Raising a lower bound a few Pauli strings at a time: the π electrons of carbonyl ylide with its C1–O and O–C3 bonds stretched to 2.55 Å

Carbonyl ylide (C₂H₄O, SMILES C=[O+][CH2-], with its heavy atoms numbered from the left), with its C1–O and O–C3 bonds stretched from 1.29 to 2.55 Å. We keep 4 electrons in 3 localized RHF/def2-SVP orbitals, and freeze the other 20. Filled in the mean field: 1 = p(O), 2 = p(C1) − p(C3). Empty: 3 = p(C1) + p(C3).

Let a_p and b_p remove an up and a down electron from orbital p, and E_pq = a_p†a_q + b_p†b_q. Then H = Σ h_pq E_pq + ½ Σ (pq|rs) (E_pq E_rs − δ_qr E_ps) is defined by these rounded integrals, with h_pq = h_qp and (pq|rs) = (qp|rs) = (rs|pq). Any others are set to zero. That can drop small repulsion integrals, apart from their mean field, which we add to h. With that and the rounding, this H is only a model of the active space. Energies are in millihartree.
h11 = −1619, h22 = −921, h33 = −935, h13 = 68
(11|11) = 773, (11|22) = 198, (11|33) = 209, (22|22) = 314, (22|33) = 334, (33|33) = 359
(12|12) = 3, (13|13) = 10, (23|23) = 216
(11|13) = −71, (22|13) = 13, (33|13) = 14
(12|23) = 24

Number the spin orbitals so that c_p = a_p and c_(p+3) = b_p. The Jordan–Wigner transformation gives each a qubit, with c_j = Z_1⋯Z_(j−1)(X_j + iY_j)/2, so that its occupation is (1 − Z_j)/2. Then H is the average of this sum and its image under the exchange of up and down, j ↔ j + 3:
−2487 + 832 Z1 + 341.5 Z2 + 325.5 Z3 + 97.5 Z1Z2 + 99.5 Z1Z3 + 193.25 Z1Z4 + 99 Z1Z5 + 104.5 Z1Z6 + 5.5 Y1Y3 + 5.5 X1X3 + 59 Z2Z3 + 78.5 Z2Z5 + 167 Z2Z6 + 89.75 Z3Z6 + 40.5 Y1Z2Y3 + 40.5 X1Z2X3 + 35.5 Y1Z2Y3Z4 + 35.5 X1Z2X3Z4 + 0.75 Y1Y2Y4Y5 + 1.5 Y1Y2X4X5 + 12 Y1Y2Y5Y6 + 12 Y1Y2X5X6 − 6.5 Y1Z2Y3Z5 − 7 Y1Z2Y3Z6 + 0.75 X1X2X4X5 + 12 X1X2Y5Y6 + 12 X1X2X5X6 − 6.5 X1Z2X3Z5 − 7 X1Z2X3Z6 + 54 Y2Y3Y5Y6 + 108 Y2Y3X5X6 + 54 X2X3X5X6 + 2.5 Y1Z2Y3Y4Z5Y6 + 5 Y1Z2Y3X4Z5X6 + 2.5 X1Z2X3X4Z5X6

E₀ is the lowest energy of this finite-basis H for N↑ = 2 up and N↓ = 2 down electrons. ⟨H⟩ is linear in the moments, the expectation values of Pauli strings. As H is real, we can take the state to be real. Then strings with an odd number of Y's have moment zero, and so do those that change N↑ by an odd number. We also average the state over the exchange, so that images have the same moment. Minimizing ⟨H⟩ over all values of the moments that meet a chosen set of necessary conditions is a semidefinite program, and gives a lower bound (the moment or sum-of-squares hierarchy, or bootstrap).

The conditions that we impose are:
- Box bounds: every moment is within ±1.
- The square O†O has ⟨O†O⟩ ≥ 0 for every real combination O of the operators in a chosen basis, so that their moment matrix ⟨A†B⟩ is positive semidefinite. The basis can hold 1 and any string that is quadratic in the fermions: a single Z, or X or Y on each of two qubits with Z's between them, times i if it has one Y. The matrix has two blocks: mixed, for those that change N↑ by one, and same-spin, for the others. A moment enters the program when it first appears in H or in a condition, so a larger basis can bring new unknowns. So we test a candidate on the known part of its matrix, leaving out the operators whose products with it are new moments.
- Sum rules: ⟨(2N↑ − 4)P⟩ = ⟨(2N↓ − 4)P⟩ = 0 for every operator P that the basis can hold, where 2N↑ = 3 − Z1 − Z2 − Z3 and 2N↓ = 3 − Z4 − Z5 − Z6.

This H is small enough to diagonalize, so we do that first. To make a trial state, we take the main kets of the exact lowest state, and optimize and round their amplitudes. This trial state, which we don't normalize, gives an upper bound. Its kets give the qubits in order, with Z = 1 on 0 and Z = −1 on 1.
ψ = 20|101110⟩ − 20|110101⟩ − |011101⟩ + |101011⟩
Its energy is U ≈ −3403.382, and its correlation energy, counted from its first ket, is 217. By the gap we mean U minus the lower bound, and by a gain or loss a rise or fall of the lower bound. We also use E₀ to judge our progress and decide when to stop.

We start with these operators in the basis:
Block same-spin: 1, Z1, iY1X2, Y1Y2, iY1Z2X3, Y1Z2Y3, X1X2, iX1Y2, X1Z2X3, iX1Z2Y3, Z2, iY2X3, Y2Y3, X2X3, iX2Y3, Z3
The bound is then −3932.

At each step we look for single operators or small groups that would rule out the current minimizer, and shortlist them, mainly by cheap estimates that use ψ. We try each candidate by solving again, and keep the one that raises the bound most per operator. Those that we show or work through are picked afterwards: the winner, and a sample that favours large gains and violations. Choices are made before rounding, and ties or very near ties are broken arbitrarily. Gains, losses and computed bounds follow from the rounded gaps, so a very small gain or loss shows as zero. Moments, matrix entries, weights and other diagnostics are each rounded from unrounded values, so they can disagree in the last digits, or show as zero when small. Numbers are computed in floating point unless they are called proved. Proved bounds are rounded outwards, and the windows between them come from the printed numbers, as do percentages. By the minimizer we mean the optimal moments, taken near their analytic centre if they aren't unique.

The dual solution is a certificate: it writes ⟨H⟩ as the bound plus nonnegative terms, such as weighted squares. A term's slack is its value in ψ, so the slacks add up to the gap and show where the bound, or ψ, falls short. In a tight certificate, an operator's square can therefore have a large weight only if the operator nearly annihilates ψ. A certificate's split into squares isn't unique, so squares that we quote in different places can come from different splits. In tables, O combines the new operators, and perhaps some already in the basis, so that its square has a negative average at the minimizer.

Step 1. The gap is 529. We try 22 candidates, and show 8.
The off-diagonal moments that lower the minimizer's energy most, relative to ψ, are ⟨Y1Z2Y3Z4⟩ = −1 (0.05 in ψ; coefficient 35.5 in ⟨H⟩, counting every term with this moment) and ⟨X1Z2X3Z4⟩ = −1 (0.05 in ψ; coefficient 35.5 in ⟨H⟩).
add | O | ⟨O†O⟩ | in ψ | gain
Z4 | Z1 + Z4 + 1 | −3.0 | 1.0 | 414
Z4, Y4Z5Y6, Z6 | Z1 + 0.5 Z4 + 0.5 Y4Z5Y6 − 0.5 Z6 + 0.9 | −3.6 | 0.87 | 427
X4X5 | Y1Y2 + X1X2 + X4X5 | −3.0 | 3.0 | 18
Z6 | Z1 − Z6 + 1 | −3.0 | 1.0 | 66
iY1Z2Z3X4, iX1Z2Z3Y4, iX1Z2Z3Z4Z5Y6 | iY1Z2Z3X4 + 0.7 iX1Z2Z3Y4 − 0.7 iX1Z2Z3Z4Z5Y6 | −0.82 | 3.4 | 37
iY1Z2Z3X4, iX1Z2Z3Y4, iX3Y4 | iY1Z2Z3X4 + 0.7 iX1Z2Z3Y4 − 0.7 iX3Y4 | −0.82 | 3.4 | 37
Y1Z2Z3Y4, X1Z2Z3X4, iX1Z2Z3Y4 | Y1Z2Z3Y4 − X1Z2Z3X4 + iX1Z2Z3Y4 | −3.0 | 1.0 | 279
Y1Z2Z3Y4, X1Z2Z3X4, X1Z2Z3Z4Z5X6 | Y1Z2Z3Y4 − 0.7 X1Z2Z3X4 + 0.7 X1Z2Z3Z4Z5X6 | −0.82 | 3.4 | 37
We keep Z4. To see why Z4 and the constant go together, note that Z4|101110⟩ = −|101110⟩. So this ket of ψ is annihilated by Z4 + 1. Its square averages to 0.005 in ψ, against 1.0 for Z4 alone. The new certificate has Z4 in the square of Z4 − 0.92 Z3 − 0.89 Z2 + 0.51 + …, with weight 97.

Step 2. The gap is 115.2. We try 22 candidates, and show 9.
Terms with most slack, taking at most one from each block: the square of Z4 − 0.94 Z2 − 0.92 Z3 + 0.46 + … with weight 89 has 29; 12(1 + ⟨Y1Y2Y5Y6⟩) has 11; 12(1 + ⟨Y1Y2X5X6⟩) has 11.
(a) The minimizer has ⟨Y1Y2Y5Y6⟩ = −1 (−0.05 in ψ; coefficient 12 in ⟨H⟩), ⟨X1X2Y5Y6⟩ = −1 (−0.05 in ψ; coefficient 12 in ⟨H⟩) and ⟨Z1Z2⟩ = 0.70 (0.00 in ψ). For O = Y5Y6 + 0.9 Y1Y2 + 0.9 X1X2,
⟨O†O⟩ = 2.62 + 1.8⟨Y1Y2Y5Y6⟩ + 1.8⟨X1X2Y5Y6⟩ − 1.62⟨Z1Z2⟩ = 2.62 − 1.80 − 1.80 − 1.13 = −2.11, against 2.4 in ψ.
Adding Y5Y6 would bring in the new moments ⟨Y1Z2Y3Y5Y6⟩ and ⟨X1Z2X3Y5Y6⟩, and constrain ⟨Y1Y2Y5Y6⟩, ⟨X1X2Y5Y6⟩, ⟨Y2Y3X5X6⟩ and ⟨Y2Y3Y5Y6⟩, whose box-bound terms have slack 11 + 11 + 0 + 0 = 22. It gains 55.8.
(b) The minimizer has ⟨Y1Y2X4X5⟩ = −1 (0.00 in ψ; coefficient 1.5 in ⟨H⟩), ⟨Y1Y2X5X6⟩ = −1 (−0.05 in ψ; coefficient 12 in ⟨H⟩), ⟨X1X3⟩ = 0.12 and ⟨Z2Z3⟩ = −0.70. For O = Y1Y2 + 0.6 X4X5 + 0.5 Y5Y6 + 0.4 X5X6,
⟨O†O⟩ = 1.77 + 1.2⟨Y1Y2X4X5⟩ + ⟨Y1Y2Y5Y6⟩ + 0.8⟨Y1Y2X5X6⟩ + 0.48⟨X1X3⟩ − 0.4⟨Z2Z3⟩ = 1.77 − 1.20 − 1.00 − 0.80 + 0.06 + 0.28 = −0.89, against 2.1 in ψ.
Adding X4X5, Y5Y6 and X5X6 would bring in 6 new moments, and constrain ⟨Y1Y2Y5Y6⟩, ⟨Y1Y2X5X6⟩, ⟨X1X2Y5Y6⟩, ⟨X1X2X5X6⟩ and 5 more, whose box-bound terms have slack 11 + 11 + 11 + 11 + 3 = 47. They gain 93.3, and separately they gain 17.5, 55.8 and 55.8.
Gains from other candidates: Y4Y5 → 17.5; Y4Y5 and X4X5 → 39.8; Y4Y5, X4X5 and X5X6 → 81.2; Y4Y5, Y5Y6 and X5X6 → 93.3; X5X6 → 55.8; iY1Z2Z3Z4X5, Y1Z2Z3Z4Y5 and X2Z3Z4Z5X6 → 9.5; iY1Z2Z3Z4X5, Y1Z2Z3Z4Y5 and iX2Z3Z4Z5Y6 → 9.5.
We keep Y5Y6. Note that Y5Y6|110101⟩ = X2X3|101110⟩. These kets have amplitudes −20 and 20 in ψ, so they cancel in Y5Y6 + X2X3. Its square averages to 0.005 in ψ, against 1.0 for Y5Y6 alone. The new certificate has Y5Y6 in the square of Y5Y6 + 0.71 X2X3 + 0.35 Y2Y3 − 0.26 iY2X3 + …, with weight 76, and its cross terms with Y5Y6 supply all of the coefficient 108 of ⟨Y2Y3X5X6⟩ in ⟨H⟩.

Step 3. The gap is 59.4. We try 22 candidates, and show 11.
(a) The minimizer has ⟨Y1Z2Y3X4Z5X6⟩ = −1 (0.00 in ψ; coefficient 5 in ⟨H⟩) and ⟨Z1⟩ = −0.77. For O = Y1Z2Z3Y4 − 0.8 X3Z4Z5X6 + 0.6 iY1Z2Z3X4,
⟨O†O⟩ = 2 + 1.6⟨Y1Z2Y3X4Z5X6⟩ + 1.2⟨Z1⟩ = 2.00 − 1.60 − 0.92 = −0.52, against 0.80 in ψ.
Adding iY1Z2Z3X4, Y1Z2Z3Y4 and X3Z4Z5X6 would constrain ⟨Y1Z2Y3X4Z5X6⟩, whose box-bound term has slack 5. They gain 1.8.
(b) The minimizer has ⟨Y1Y2X5X6⟩ = −1 (−0.05 in ψ; coefficient 12 in ⟨H⟩), ⟨X1X2X5X6⟩ = −1 (−0.05 in ψ; coefficient 12 in ⟨H⟩), ⟨Z1Z2⟩ = 0.02, ⟨X1X3⟩ = 0.07 and ⟨X2X3X5X6⟩ = −1. For O = X5X6 + 0.6 Y1Y2 + 0.6 X1X2 + 0.6 X2X3,
⟨O†O⟩ = 2.08 + 1.2⟨Y1Y2X5X6⟩ + 1.2⟨X1X2X5X6⟩ + 1.2⟨X2X3X5X6⟩ − 0.72⟨Z1Z2⟩ + 0.72⟨X1X3⟩ = 2.08 − 1.20 − 1.20 − 1.20 − 0.01 + 0.05 = −1.48, against 0.80 in ψ.
Adding X5X6 would bring in the new moments ⟨Y1Z2Y3X5X6⟩ and ⟨X1Z2X3X5X6⟩, and constrain ⟨Y1Y2X5X6⟩, ⟨X1X2X5X6⟩ and ⟨X2X3X5X6⟩, whose box-bound terms have slack 11 + 11 + 0 = 22. It gains 34.7.
Gains from other candidates: Y4Y5 → 12.6; Y4Z5Y6 → 10.3; Y4Z5Y6, X4Z5X6 and Z6 → 14.1; X4X5 → 13.7; X4X5 and X5X6 → 37.5; Z6 → 1.0; iY1Z2Z3X4, X1Z2Z3X4 and Y3Z4Z5Y6 → 1.8; iY1Z2Z3Z4Z5X6, X1Z2Z3Z4Z5X6 and iX3Y4 → 1.8; iY1Z2Z3Z4Z5X6, X3X4 and iX3Y4 → 1.8.
We keep X5X6. Note that X5X6|110101⟩ = Y2Y3|101110⟩. These kets have amplitudes −20 and 20 in ψ, so they cancel in X5X6 + Y2Y3. Its square averages to 0.005 in ψ, against 1.0 for X5X6 alone. The new certificate has X5X6 in the square of Y5Y6 + X5X6 + 0.98 Y2Y3 + 0.98 X2X3 + …, with weight 27, and its cross terms with X5X6 supply all of the coefficient 54 of ⟨X2X3X5X6⟩ in ⟨H⟩.

Step 4. The gap is 24.67. We try 22 candidates, and show 10.
Terms with most slack: the square of Z4 − 0.95 Z3 − 0.93 Z2 + 0.76 + … with weight 93 has 8; 5.0(1 + ⟨Y1Z2Y3X4Z5X6⟩) has 5.
(a) The minimizer has ⟨X1Z2X3Z5⟩ = −0.88 (−0.05 in ψ; coefficient −6.5 in ⟨H⟩) and ⟨Z1⟩ = −0.85. For O = X1Z2X3 − 0.7 iY1Z2X3 + 0.7 Z5,
⟨O†O⟩ = 1.98 + 1.4⟨Z1⟩ + 1.4⟨X1Z2X3Z5⟩ = 1.98 − 1.19 − 1.23 = −0.44, against 0.51 in ψ.
Adding Z5 gains 1.07.
(b) The minimizer has ⟨Y1Z2Y3Z6⟩ = 1 (0.05 in ψ; coefficient −7 in ⟨H⟩), ⟨Y1Z2Y3Y4Z5Y6⟩ = −1 (0.00 in ψ; coefficient 2.5 in ⟨H⟩), ⟨Y1Z2Y3X4Z5X6⟩ = −1 (0.00 in ψ; coefficient 5 in ⟨H⟩) and ⟨Z1Z3⟩ = −0.18. For O = Y4Z5Y6 − 0.6 Z3 + 0.5 Y1Z2Y3 + 0.5 X1Z2X3,
⟨O†O⟩ = 1.86 − 1.2⟨Y1Z2Y3Z6⟩ + ⟨Y1Z2Y3Y4Z5Y6⟩ + ⟨Y1Z2Y3X4Z5X6⟩ − 0.5⟨Z1Z3⟩ = 1.86 − 1.20 − 1.00 − 1.00 + 0.09 = −1.25, against 1.8 in ψ.
Adding Y4Z5Y6 would bring in the new moments ⟨Y1Z2Y3Y4Y5⟩ and ⟨Y1Z2Y3X4X5⟩, and constrain ⟨Y1Z2Y3X4Z5X6⟩, ⟨Y1Z2Y3Y4Z5Y6⟩ and ⟨Y1Z2Y3Z6⟩, whose box-bound terms have slack 5.0 + 2.5 + 0.5 = 8.0. It gains 10.04.
Gains from other candidates: Y4Y5 → 2.77; Y4Y5 and X4X5 → 3.76; Y4Z5Y6 and X4Z5X6 → 13.68; X4X5 → 2.77; X4Z5X6 → 10.04; iY1Z2Z3Z4Z5X6, X3X4 and iX3Y4 → 2.33; Y1Z2Z3Z4Z5Y6, iX1Z2Z3Z4Z5Y6 and iY3X4 → 2.33; X1Z2Z3X4, iX1Z2Z3Y4 and Y3Z4Z5Y6 → 2.33.
We keep Y4Z5Y6.

Step 5. The gap is 14.63. We try 22 candidates, and show 8.
Off the diagonal, the energy is lowered most by ⟨X1Z2X3Z6⟩ = 1 (0.05 in ψ; coefficient −7 in ⟨H⟩), ⟨Y1Z2Y3Z5⟩ = 0.96 (−0.05 in ψ; coefficient −6.5 in ⟨H⟩) and ⟨Y1Z2Y3Z4⟩ = −0.02 (0.05 in ψ; coefficient 35.5 in ⟨H⟩).
add | O | ⟨O†O⟩ | in ψ | gain
Y4Y5 | Y4Y5 + 0.7 Y1Y2 + 0.7 X1X2 | −0.85 | 2.0 | 2.58
X4X5 | X4X5 + 0.7 Y1Y2 + 0.7 X1X2 | −0.85 | 2.0 | 2.58
X4Z5X6 | X4Z5X6 − 0.9 Z3 + 0.6 X1Z2X3 − 0.6 Y4Z5Y6 | −1.6 | 2.5 | 3.64
iX4Z5Y6 | Y4Z5Y6 − 0.7 Z2 + 0.7 iX4Z5Y6 | −0.58 | 0.65 | 0.06
Z5 | Z5 − 0.8 Y1Z2Y3 + 0.7 X1Z2X3 | −0.89 | 2.1 | 0.59
Z6 | Z6 + 0.6 Y1Z2Y3 − 0.6 X1Z2X3 + 0.6 Z3 | −1.5 | 0.89 | 0.59
Y1Z2Z3Y4, iX1Z2Z3Y4, X2Z3Z4X5 | Y1Z2Z3Y4 − 0.8 X2Z3Z4X5 + 0.7 iX1Z2Z3Y4 | −0.68 | 0.73 | 0.74
iY1Z2Z3Z4Z5X6, X1Z2Z3Z4Z5X6, Y3Y4 | X1Z2Z3Z4Z5X6 − 0.8 Y3Y4 − 0.7 iY1Z2Z3Z4Z5X6 | −0.68 | 0.73 | 1.23
We keep X4Z5X6. The new certificate has X4Z5X6 in the square of Z3 − 0.99 Z4 + 0.97 Z2 − 0.14 X1Z2X3 − 0.1 X4Z5X6 + …, with weight 89, and its cross terms with X4Z5X6 supply all of the coefficient 2.5 of ⟨X1Z2X3X4Z5X6⟩ in ⟨H⟩.

Step 6. The gap is 10.99. We try 22 candidates, and show 8.
Terms with most slack: the square of Z3 − 0.99 Z4 + 0.97 Z2 − 0.76 + … with weight 90 has 6.3; 1.5(1 + ⟨Y1Y2X4X5⟩) has 1.5.
(a) The minimizer has ⟨Y1Y2Y4Y5⟩ = −1 (0.00 in ψ; coefficient 0.75 in ⟨H⟩), ⟨Y1Y2X4X5⟩ = −1 (0.00 in ψ; coefficient 1.5 in ⟨H⟩) and ⟨Z1Z2⟩ = 0.05. For O = Y4Y5 + 0.7 Y1Y2 + 0.7 X1X2,
⟨O†O⟩ = 1.98 + 1.4⟨Y1Y2Y4Y5⟩ + 1.4⟨Y1Y2X4X5⟩ − 0.98⟨Z1Z2⟩ = 1.98 − 1.40 − 1.40 − 0.05 = −0.87, against 2.0 in ψ.
Adding Y4Y5 gains 2.44.
(b) The minimizer has ⟨X1X2X4X5⟩ = −1 (0.00 in ψ; coefficient 0.75 in ⟨H⟩). For O = X4X5 + 0.7 Y1Y2 + 0.7 X1X2,
⟨O†O⟩ = 1.98 + 1.4⟨Y1Y2X4X5⟩ + 1.4⟨X1X2X4X5⟩ − 0.98⟨Z1Z2⟩ = 1.98 − 1.40 − 1.40 − 0.05 = −0.87, against 2.0 in ψ.
Adding X4X5 gains 2.44.
Gains from other candidates: Y4Y5 and X4X5 → 3.31; iY1Z2Z3X4, X1Z2Z3X4 and Y2Z3Z4Y5 → 0.76; Y1Z2Z3Z4Y5, iX1Z2Z3Z4Y5 and iY2Z3X4 → 0.76; X1Z2Z3X4, iX1Z2Z3Y4 and iY2Z3Z4X5 → 0.38; X1Z2Z3X4, iX1Z2Z3Y4 and Y2Z3Z4Y5 → 0.76; X1Z2Z3Z4X5, iY2Z3X4 and Y2Z3Y4 → 0.38.
We keep Y4Y5. The new certificate has Y4Y5 in the square of Y2Y3 + 0.98 X5X6 + 0.96 Y5Y6 + 0.2 X1X2 + 0.13 Y4Y5 + …, with weight 29, and its cross terms with Y4Y5 supply all of the coefficient 1.5 of ⟨Y1Y2X4X5⟩ in ⟨H⟩.

Step 7. The gap is 8.55. We try 23 candidates, and show 7.
(a) The minimizer has ⟨X1X2X4X5⟩ = −1 (0.00 in ψ; coefficient 0.75 in ⟨H⟩) and ⟨Z1⟩ = −0.88. For O = X1X2 + 0.8 X4X5 − 0.7 iY1X2,
⟨O†O⟩ = 2.13 + 1.6⟨X1X2X4X5⟩ + 1.4⟨Z1⟩ = 2.13 − 1.60 − 1.23 = −0.70, against 0.73 in ψ.
Adding X4X5 gains 0.87.
(b) For O = Y2Z3Y4 − 0.8 X1Z2Z3Z4X5 + 0.7 iY2Z3X4,
⟨O†O⟩ = 2.13 + 1.6⟨X1X2X4X5⟩ + 1.4⟨Z1⟩ = 2.13 − 1.60 − 1.23 = −0.70, against 0.73 in ψ.
Adding X1Z2Z3Z4X5, iY2Z3X4 and Y2Z3Y4 gains 0.39.
Gains from other candidates: iY4X5, iX4Y5 and iY5X6 → 0.26; Z5 → 0.10; Y1Z2Z3Y4, iX1Z2Z3Y4 and iY2Z3Z4X5 → 0.39; iY2Z3Z4X5, Y2Z3Z4Y5 and X2Z3Z4X5 → 0.02; iY2Z3Z4X5, X2Z3Z4X5 and iX2Z3Z4Y5 → 0.02.
We keep X4X5.

Step 8. The gap is 7.68. We try 28 candidates, and show 5.
Terms with most slack: the square of Z3 − 0.99 Z4 + 0.97 Z2 − 0.76 + … with weight 90 has 6.0.
Off the diagonal, the energy is lowered most by ⟨Y1Z2Y3X4Z5X6⟩ = −0.33 (0.00 in ψ; coefficient 5 in ⟨H⟩), ⟨Y1Z2Y3Z6⟩ = 0.29 (0.05 in ψ; coefficient −7 in ⟨H⟩) and ⟨X1Z2X3Z6⟩ = 0.29 (0.05 in ψ; coefficient −7 in ⟨H⟩).
Gains from some candidates: Z5 → 0.09; Z6 → 0.09; Y1Z2Z3Z4Z5Y6, Y3Z4Z5Y6 and X3Z4Z5X6 → 0.01; Y2Z3Z4Y5, X2Z3Z4X5 and iX2Z3Z4Y5 → 0.01; Y3Y4, Y3Z4Z5Y6 and X3Z4Z5X6 → 0.01.
A larger group can help where its members can't. So when progress is slow, we may also add many of a block's operators at once, and repeatedly drop those that the certificate needs least. Of the groups along the way that are small enough for one step (never over 14) and keep over 15% of the gain that the pruning starts with, we take the one that gains most per operator. Blocks that lack fewer than four operators are left out. A dash means that the operators added gain too little to be worth pruning, or that pruning left no such group.
block | missing operators | gain from all | group left by pruning | its gain | per operator
same-spin | 8 | 0.09 | – | – | –
mixed | 36 | 7.65 | iY1Z2Z3X4, Y1Z2Z3Y4, X1Z2Z3X4, iX1Z2Z3Y4, iY2Z3Z4X5, X2Z3Z4X5, iX2Z3Z4Y5, Y3Z4Z5Y6 | 7.04 | 0.88
We keep iY1Z2Z3X4, Y1Z2Z3Y4, X1Z2Z3X4, iX1Z2Z3Y4, iY2Z3Z4X5, X2Z3Z4X5, iX2Z3Z4Y5 and Y3Z4Z5Y6.

Step 9. The gap is 0.644. We try 23 candidates, and show 7.
add | O | ⟨O†O⟩ | in ψ | gain
iY4X5 | Y1Y2 + iX1Y2 + iY4X5 − X4X5 | −0.042 | 0.020 | 0.006
iY4Z5X6 | iY4Z5X6 − X4Z5X6 + 0.7 Y1Z2Y3 + 0.7 iX1Z2Y3 + 0.3 Z3 | −0.10 | 0.047 | 0.004
iX4Z5Y6 | Y4Z5Y6 + iX4Z5Y6 + 0.7 iY1Z2X3 − 0.7 X1Z2X3 − 0.3 Z3 | −0.10 | 0.047 | 0.004
Z5 | Y1Z2Y3 + X1Z2X3 − 0.9 iY1Z2X3 + 0.9 iX1Z2Y3 + 0.7 Z5 − 0.4 Z3 | −0.18 | 0.062 | 0.162
Z6 | Y1Z2Y3 + X1Z2X3 − 0.9 iY1Z2X3 + 0.9 iX1Z2Y3 − 0.7 Z6 − 0.4 Z3 | −0.22 | 0.063 | 0.162
Y1Z2Z3Z4Z5Y6 | X2Z3Z4X5 − Y3Z4Z5Y6 − 0.16 iY2Z3Z4X5 − 0.16 iX2Z3Z4Y5 − 0.1 Y1Z2Z3Z4Z5Y6 | −0.0039 | 0.0050 | 0.142
Y3Y4 | X2Z3Z4X5 − Y3Z4Z5Y6 − 0.16 iY2Z3Z4X5 − 0.16 iX2Z3Z4Y5 − 0.1 Y3Y4 | −0.0039 | 0.0050 | 0.142
We keep Z5. The new certificate has Z5 in the square of Z4 − 0.99 Z3 + 0.07 Z5 + 1.01 + …, with weight 31.

Step 10. The gap is 0.482. We try 22 candidates, and show 6.
Terms with most slack: the square of Y5Y6 + X5X6 + 0.99 Y2Y3 + 0.99 X2X3 + … with weight 20 has 0.25; the square of X2Z3Z4X5 − 0.99 Y3Z4Z5Y6 − 0.13 iY2Z3Z4X5 − 0.13 iX2Z3Z4Y5 + … with weight 27 has 0.14.
add | O | ⟨O†O⟩ | in ψ | gain
iY4Z5X6 | Y1Z2Y3 + iX1Z2Y3 − iY4Z5X6 + X4Z5X6 − 0.1 Z4 | −0.0076 | 0.00002 | 0.002
iX4Z5Y6 | iY1Z2X3 − X1Z2X3 − Y4Z5Y6 − iX4Z5Y6 + 0.1 Z4 | −0.0076 | 0.00002 | 0.002
Y1Z2Z3Z4Z5Y6 | X2Z3Z4X5 − Y3Z4Z5Y6 − 0.13 iY2Z3Z4X5 − 0.13 iX2Z3Z4Y5 − 0.07 Y1Z2Z3Z4Z5Y6 | −0.0044 | 0.0029 | 0.163
Y3Y4 | X2Z3Z4X5 − Y3Z4Z5Y6 − 0.13 iY2Z3Z4X5 − 0.13 iX2Z3Z4Y5 − 0.07 Y3Y4 | −0.0044 | 0.0029 | 0.163
X3X4, iX3Y4 | iY1Z2Z3X4 + Y1Z2Z3Y4 − 0.8 X1Z2Z3X4 + 0.8 iX1Z2Z3Y4 + 0.6 X3X4 − 0.6 iX3Y4 | −0.0055 | 0.0020 | 0.021
iX3Z4Z5Y6 | iY1Z2Z3X4 − 0.78 iY2Z3Z4X5 − 0.77 iX3Z4Z5Y6 + 0.5 Y1Z2Z3Y4 − 0.5 X1Z2Z3X4 + 0.03 X2Z3Z4X5 | −0.0013 | 0.0026 | 0.000
We keep Y1Z2Z3Z4Z5Y6.

With 17 operators added, the bound is −3403.701 and the gap is 0.319. We stop here to keep the program small.

Gains from completing one block: same-spin → 0.034; mixed → 0.287.
Putting every allowed operator into the basis would leave a gap of 0.032.

The sum-of-squares certificate for the conditions that we chose, rounded to rational numbers and verified in exact arithmetic, proves E₀ ≥ −3403.702. These are some of its main squares:
weight | operator | slack
66 | Z4 + 0.57 Y1Z2Y3 + 0.54 iX1Z2Y3 + 1.04 + … | 0.068
62 | X2X3 − 0.52 iY2X3 + 0.51 X5X6 + 0.51 Y5Y6 + … | 0.117
45 | X2Z3Z4X5 − 0.99 Y3Z4Z5Y6 − 0.1 iY2Z3Z4X5 − 0.1 iX2Z3Z4Y5 + … | 0.111
29 | Y1Z2Z3Y4 + 0.99 iX1Z2Z3Y4 + 0.97 iY1Z2Z3X4 − 0.96 X1Z2Z3X4 + … | 0.015
10 | Z3 + 0.94 iX1Z2Y3 + 0.88 Y1Z2Y3 + 0.87 Z2 + … | 0.009
Note that Y1Z2Y3|101110⟩ = −iX1Z2Y3|101110⟩. So this ket of ψ is annihilated by Y1Z2Y3 + iX1Z2Y3. Its square averages to 0.005 in ψ, against 1.0 for Y1Z2Y3 alone.

With the trial state, we have proved −3403.702 ≤ E₀ ≤ −3403.381, a window of 0.321, or 0.15% of ψ's correlation energy. Our earlier diagonalization gave E₀ ≈ −3403.414, so the lower bound is off by 0.288 and the upper by 0.033.